Weighted clusters for the mixed-field Ising antiferromagnet on a 1/4-depleted simple cubic lattice, J = (1, 1, 1, 1), g = 1, h = 1

Spins 1/2 with Pauli matrices X, Y, Z sit on an infinite simple cubic lattice with 1/4 of its sites removed. Its 3D cell has six sites (A1, A2, B1 to B4), and B1(0,0,−1) is B1 shifted by (0,0,−1) cells. Each cell's 13 bonds form four symmetry classes:
class 1, J₁ = 1: A1–B1, A1–B1(0,0,−1), A1–B2, A1–B2(0,1,0), A2–B3, A2–B3(0,1,0), A2–B4, A2–B4(0,0,−1) (making sheets)
class 2, J₂ = 1: B1–B4, B2–B3 (making dimers)
class 3, J₃ = 1: B1–B3(−1,1,0), B2–B4(−1,0,−1) (making dimers)
class 4, J₄ = 1: A1–A2 (making dimers)
H = Σ J ZᵢZⱼ − h Σ Xᵢ − g Σ Zᵢ counts each bond once, with g = 1 and h = 1. Bound the ground-state energy per site, e.

Bounds are rounded outwards (lower ones down, upper ones up). Gaps and percentages come from the printed numbers.

Let z₁, z₂, z₃, z₄ be the means of ⟨ZZ⟩ over each class, x(A), x(B) those of ⟨X⟩ over each letter's sites and m(A), m(B) those of ⟨Z⟩ over each letter's sites. Then e = (4/3)z₁ + (1/3)z₂ + (1/3)z₃ + (1/6)z₄ − (1/3)x(A) − (2/3)x(B) − (1/3)m(A) − (2/3)m(B). A site's X term anticommutes with its half of its bonds plus its Z term, of norm 3.5 at an A site and 3 at a B site. Their squares add, so e ≥ −(1/3)√(1² + 3.5²) − (2/3)√(1² + 3²) ≥ −3.3216.

Any state bounds e from above. These repeat a unit along the given cell vectors, perhaps with commuting or disjoint gates on top, so that interval arithmetic can evaluate them on the infinite lattice.
optimized unit | repeated by | e ≤
six unentangled spins | (1,0,0) (0,1,0) (0,0,1) | −2.2897
six spins with 13 commuting gates exp(−iθSᶻSᶻ), one a bond, in local axes | (1,0,0) (0,1,0) (0,0,1) | −2.2902
one 12-site cluster | (2,−1,1) (0,1,0) (0,0,1) | −2.2900
one 16-site and one 8-site cluster joined by six 4-site gates | (1,0,2) (1,−1,−1) (0,1,−1) | −2.2902

For Anderson's cluster bound, spread one cell's total couplings, 8 for z₁, 2 for z₂, 2 for z₃, 1 for z₄, −2 for x(A), −4 for x(B), −2 for m(A) and −4 for m(B), over the matching terms in a cluster, to make an operator W. Averaged over its symmetry copies, ⟨W⟩ = 6e in the ground state, so e ≥ λ/6 for its lowest eigenvalue λ. The weights can be tuned, and other terms added with weights that cancel over equivalent places, since neither changes that average. These are four of 33 clusters tried with tuned weights, each the best trade-off of bound and simplicity in its size range:
I, a square with two of its ten neighbours: A1, A2, B3, B2, B1(1,−1,0), B4(−1,0,−1)
II, a class-2 bond with its six neighbours: B1, B4, B2(1,0,1), B3(−1,1,0), A1, A2, A1(0,0,1), A2(0,0,1)
III, a class-2 bond with its six neighbours and two further sites: B1, B4, B2(1,0,1), B3(−1,1,0), B2(−1,1,0), B3(1,0,1), A1, A2, A1(0,0,1), A2(0,0,1)
IV, a class-3 bond with its six neighbours and four further sites: B1, B3(−1,1,0), B4, B2(−1,1,0), A1, A1(0,0,1), A2(−1,0,0), A2(−1,1,0), A2, A1(−1,0,0), A2(0,0,1), A1(−1,1,0)

The table has certified lower bounds on e, with the number of free weights in brackets. The gap is from a row's best bound to the best trial state's energy, relative to that energy's magnitude, 2.2902.
cluster | sites | bonds by class | equal weights | tuned weights | added pair terms | added three-site terms | gap | seconds
I | 6 | 2+1+2+1 | −2.4371 | −2.2928 (2) | −2.2928 (3) | none free | 0.11% | 0.1
II | 8 | 4+1+2+2 | −2.4342 | −2.2909 (2) | −2.2909 (3) | none free | 0.031% | 0.3
III | 10 | 4+3+2+2 | −2.4147 | −2.2908 (5) | −2.2907 (16) | −2.2907 (44) | 0.022% | 2
IV | 12 | 8+2+1+4 | −2.2983 | −2.2908 (5) | −2.2907 (21) | not run | 0.022% | 4
On III, tuned weights close 99.5% of the gap from −2.4147, added pair terms 0.080% and added three-site terms none.

Number the sites of I from 1 to 6. Each row's terms share its weight evenly.
for | terms | equal weight | mean in a ground state of that W | tuned weight
z₁ | 1–4, 2–3 | 8 | −0.961 | 8
z₂ | 3–4 | 2 | −0.965 | 2
z₃ | 3–5, 4–6 | 2 | −0.431 | 2
z₄ | 1–2 | 1 | −0.945 | 1
x(A) | 1, 2 | −2 | 0.226 | −2
x(B) | 3, 4 | −2 | 0.179 | −3.5
x(B) | 5, 6 | −2 | 0.727 | −0.5
m(A) | 1, 2 | −2 | 0.011 | −2
m(B) | 3, 4 | −2 | 0.0001 | −3.5
m(B) | 5, 6 | −2 | 0.457 | −0.5
Equal weights let x(B) be 0.179 on site 3 but 0.727 on the equivalent site 5. Tuning gives these two terms the weights −1.8 and −0.25, and both means become 0.275 in a mixture of the tuned W's lowest states. With these rounded weights, interval Cholesky factorization proves W ≥ −13.7568, so e ≥ −2.2928.

The best lower bound is the table's entry for III with added pair terms, whose certificate isn't printed. So −2.2907 ≤ e ≤ −2.2902. Diagonalizing 12 sites with periods (1,0,0) (1,−1,1) (0,1,1) gives an uncertified −2.2903.

Retuning cluster III, without added terms, at other values of g gives these bounds, beside some of its uncertified means:
g | e ≥ | m(A) | m(B)
0.25 | −2.2846 | 0.002 | 0.004
0.5 | −2.2858 | 0.004 | 0.01
0.75 | −2.2878 | 0.01 | 0.01
1.25 | −2.2949 | 0.01 | 0.02
1.5 | −2.3003 | 0.01 | 0.03
2 | −2.3161 | 0.02 | 0.05
Used as a trial state at another g, the original ground state has energy e + (−(1/3)m(A) − (2/3)m(B))(g − 1), which can't be below that row's bound. Since e ≤ −2.2902, g = 1.25 gives (1/3)m(A) + (2/3)m(B) ≤ (−2.2949 + 2.2902)/(−0.25) ≤ 0.019 and g = 0.75 gives (1/3)m(A) + (2/3)m(B) ≥ (−2.2878 + 2.2902)/0.25 ≥ 0.009.